Traces of powers of H for six Pauli strings on four qubits

Each site has a spin ½ with Pauli matrices X, Y, Z, and a string is a product of these. From symmetries and four moments of the spectrum, bound the lowest eigenvalue E₀ of
  (a) H = Z₁ + 2Z₁X₃ − 2Y₁X₃ + X₁Z₃ + X₂X₃ + Z₃Y₄
  (b) H = Z₁ + Z₁X₃ − Y₁X₃ − X₁Z₃ + X₂X₃ + Z₃Y₄
  (c) H = −Z₁ + Z₁X₃ + Y₁X₃ + X₁Z₃ + 2X₂X₃ − Z₃Y₄

Bounds are rounded outwards (lower ones down, upper ones up). Percentages come from the rounded numbers as printed.

(a) Let τ be the trace divided by 16, which picks out the constant term. Then τ(H) = 0 and τ(H²) = 1 + 4 + 4 + 1 + 1 + 1 = 12. The commuting pairs give
  2(Z₁)(2Z₁X₃) = 4X₃
  2(Z₁)(X₂X₃) = 2Z₁X₂X₃
  2(Z₁)(Z₃Y₄) = 2Z₁Z₃Y₄
  2(2Z₁X₃)(X₁Z₃) = 4Y₁Y₃
  2(2Z₁X₃)(X₂X₃) = 4Z₁X₂
  2(−2Y₁X₃)(X₁Z₃) = 4Z₁Y₃
  2(−2Y₁X₃)(X₂X₃) = −4Y₁X₂
  2(X₁Z₃)(Z₃Y₄) = 2X₁Y₄
so H² = 12 + 4X₃ + 2Z₁X₂X₃ + 2Z₁Z₃Y₄ + 4Y₁Y₃ + 4Z₁X₂ + 4Z₁Y₃ − 4Y₁X₂ + 2X₁Y₄. Pairing equal strings, τ(H³) = 0 and τ(H⁴) = 12² + 4² + 2² + 2² + 4² + 4² + 4² + 4² + 2² = 236.

By Samuelson's inequality, a value taken by a fraction w of a list is within √(variance·(1/w − 1)) of its mean. With w = 1/16, E₀ ≥ −√(12·15) = −6√5 ≥ −13.4165.

The string X₁Z₂X₃ anticommutes with every term, so −E₀ is a level of equal multiplicity, and E₀² fills at least 1/8 of the spectrum of H². For H², the variance is τ(H⁴) − τ(H²)². Here the mean is 12 and the variance is 236 − 144 = 92. So E₀² ≤ 12 + √(92·7) = 12 + 2√161, and E₀ ≥ −6.1137.

The best mixed state proportional to (H − b)² has as its energy the lower root of τ(H²)x² − τ(H³)x − τ(H²)². From 12x² − 144 = 0, E₀ ≤ −2√3 ≤ −3.4641. To do better, take these blocks side by side (unnormalized, with Z = 1 on ↑):
  (1 + 2i)|↑↑⟩ + (−2 + 2i)|↑↓⟩ + (−5 − i)|↓↑⟩ − 7|↓↓⟩ on sites 1 and 3, with ⟨Z₁⟩ = −31/44, ⟨X₃⟩ = 37/44, ⟨Z₃⟩ = −13/44, ⟨X₁Z₃⟩ = −21/44, ⟨Y₁X₃⟩ = 13/22, ⟨Z₁X₃⟩ = −3/4
  |↑⟩ − |↓⟩ on site 2, with ⟨X₂⟩ = −1
  |↑⟩ + i|↓⟩ on site 4, with ⟨Y₄⟩ = 1
A term's mean is the product of its parts' means in the blocks. This gives ⟨H⟩ = −31/44 + 2·(−3/4) − 2·(13/22) − 21/44 + (−1)·(37/44) − 13/44 = −5.

Hence −6.1137 ≤ E₀ ≤ −5, a gap of 22% of the trial energy's depth below the spectrum's mean (at 0). Numerically (uncertified) E₀ ≈ −5.0122, so the lower bound has 99% of the slack.

(b) Here τ(H²) = 1 + 1 + 1 + 1 + 1 + 1 = 6. The commuting pairs give
  2(Z₁)(Z₁X₃) = 2X₃
  2(Z₁)(X₂X₃) = 2Z₁X₂X₃
  2(Z₁)(Z₃Y₄) = 2Z₁Z₃Y₄
  2(Z₁X₃)(−X₁Z₃) = −2Y₁Y₃
  2(Z₁X₃)(X₂X₃) = 2Z₁X₂
  2(−Y₁X₃)(−X₁Z₃) = −2Z₁Y₃
  2(−Y₁X₃)(X₂X₃) = −2Y₁X₂
  2(−X₁Z₃)(Z₃Y₄) = −2X₁Y₄
so H² = 6 + 2X₃ + 2Z₁X₂X₃ + 2Z₁Z₃Y₄ − 2Y₁Y₃ + 2Z₁X₂ − 2Z₁Y₃ − 2Y₁X₂ − 2X₁Y₄. Pairing equal strings, τ(H³) = 0 and τ(H⁴) = 6² + 2² + 2² + 2² + 2² + 2² + 2² + 2² + 2² = 68.

With w = 1/16, E₀ ≥ −√(6·15) = −3√10 ≥ −9.4869.

The string X₁Z₂X₃ anticommutes with every term, so E₀² fills at least 1/8 of the spectrum of H². Here the mean is 6 and the variance is 68 − 36 = 32. So E₀² ≤ 6 + √(32·7) = 6 + 4√14, and E₀ ≥ −4.579.

From 6x² − 36 = 0, E₀ ≤ −√6 ≤ −2.4494. To do better, take these blocks side by side:
  (1 − i)|↑↑⟩ + (−2 − i)|↑↓⟩ + (4 − i)|↓↑⟩ + 6|↓↓⟩ on sites 1 and 3, with ⟨Z₁⟩ = −23/30, ⟨X₃⟩ = 23/30, ⟨Z₃⟩ = −11/30, ⟨X₁Z₃⟩ = 17/30, ⟨Y₁X₃⟩ = 2/5, ⟨Z₁X₃⟩ = −5/6
  |↑⟩ − |↓⟩ on site 2, with ⟨X₂⟩ = −1
  |↑⟩ + i|↓⟩ on site 4, with ⟨Y₄⟩ = 1
This gives ⟨H⟩ = −23/30 − 5/6 − 2/5 − 17/30 + (−1)·(23/30) − 11/30 = −37/10 = −3.7.

Hence −4.579 ≤ E₀ ≤ −3.7, a gap of 24% of the trial energy's depth below the spectrum's mean (at 0). Numerically E₀ ≈ −3.7229, so the lower bound has 97% of the slack.

(c) Here τ(H²) = 1 + 1 + 1 + 1 + 4 + 1 = 9. The commuting pairs give
  2(−Z₁)(Z₁X₃) = −2X₃
  2(−Z₁)(2X₂X₃) = −4Z₁X₂X₃
  2(−Z₁)(−Z₃Y₄) = 2Z₁Z₃Y₄
  2(Z₁X₃)(X₁Z₃) = 2Y₁Y₃
  2(Z₁X₃)(2X₂X₃) = 4Z₁X₂
  2(Y₁X₃)(X₁Z₃) = −2Z₁Y₃
  2(Y₁X₃)(2X₂X₃) = 4Y₁X₂
  2(X₁Z₃)(−Z₃Y₄) = −2X₁Y₄
so H² = 9 − 2X₃ − 4Z₁X₂X₃ + 2Z₁Z₃Y₄ + 2Y₁Y₃ + 4Z₁X₂ − 2Z₁Y₃ + 4Y₁X₂ − 2X₁Y₄. Pairing equal strings, τ(H³) = 0 and τ(H⁴) = 9² + 2² + 4² + 2² + 2² + 4² + 2² + 4² + 2² = 149.

With w = 1/16, E₀ ≥ −√(9·15) = −3√15 ≥ −11.6190.

The string X₁Z₂X₃ anticommutes with every term, so E₀² fills at least 1/8 of the spectrum of H². Here the mean is 9 and the variance is 149 − 81 = 68. So E₀² ≤ 9 + √(68·7) = 9 + 2√119, and E₀ ≥ −5.5514.

From 9x² − 81 = 0, E₀ ≤ −3. To do better, start from the uniform mixture with Z₁ = X₂ = 1, X₃ = −1. With c = cos θ and s = sin θ, U = exp(iθG/2) has U†PU = cP + i·sPG if P anticommutes with G. Apply U in turn for
  G = X₁, c₁ = 15/17, s₁ = 8/17
  G = X₁X₂Y₃, c₂ = 24/25, s₂ = 7/25
  G = Z₁Y₃Y₄, c₃ = 24/25, s₃ = −7/25
Only products of the fixed strings have nonzero means in the starting state, so ⟨Z₁⟩ = c₁c₂ = 72/85, ⟨Z₁X₃⟩ = −c₁c₃ = −72/85, ⟨Y₁X₃⟩ = −s₁ = −8/17, ⟨X₁Z₃⟩ = −s₂ = −7/25, ⟨X₂X₃⟩ = −c₂c₃ = −576/625, ⟨Z₃Y₄⟩ = −c₁s₃ = 21/85. This gives ⟨H⟩ = −72/85 − 72/85 − 8/17 − 7/25 + 2·(−576/625) − 21/85 ≤ −4.5349.

Hence −5.5514 ≤ E₀ ≤ −4.5349, a gap of 22% of the trial energy's depth below the spectrum's mean (at 0). Numerically E₀ ≈ −4.5693, so the lower bound has 97% of the slack.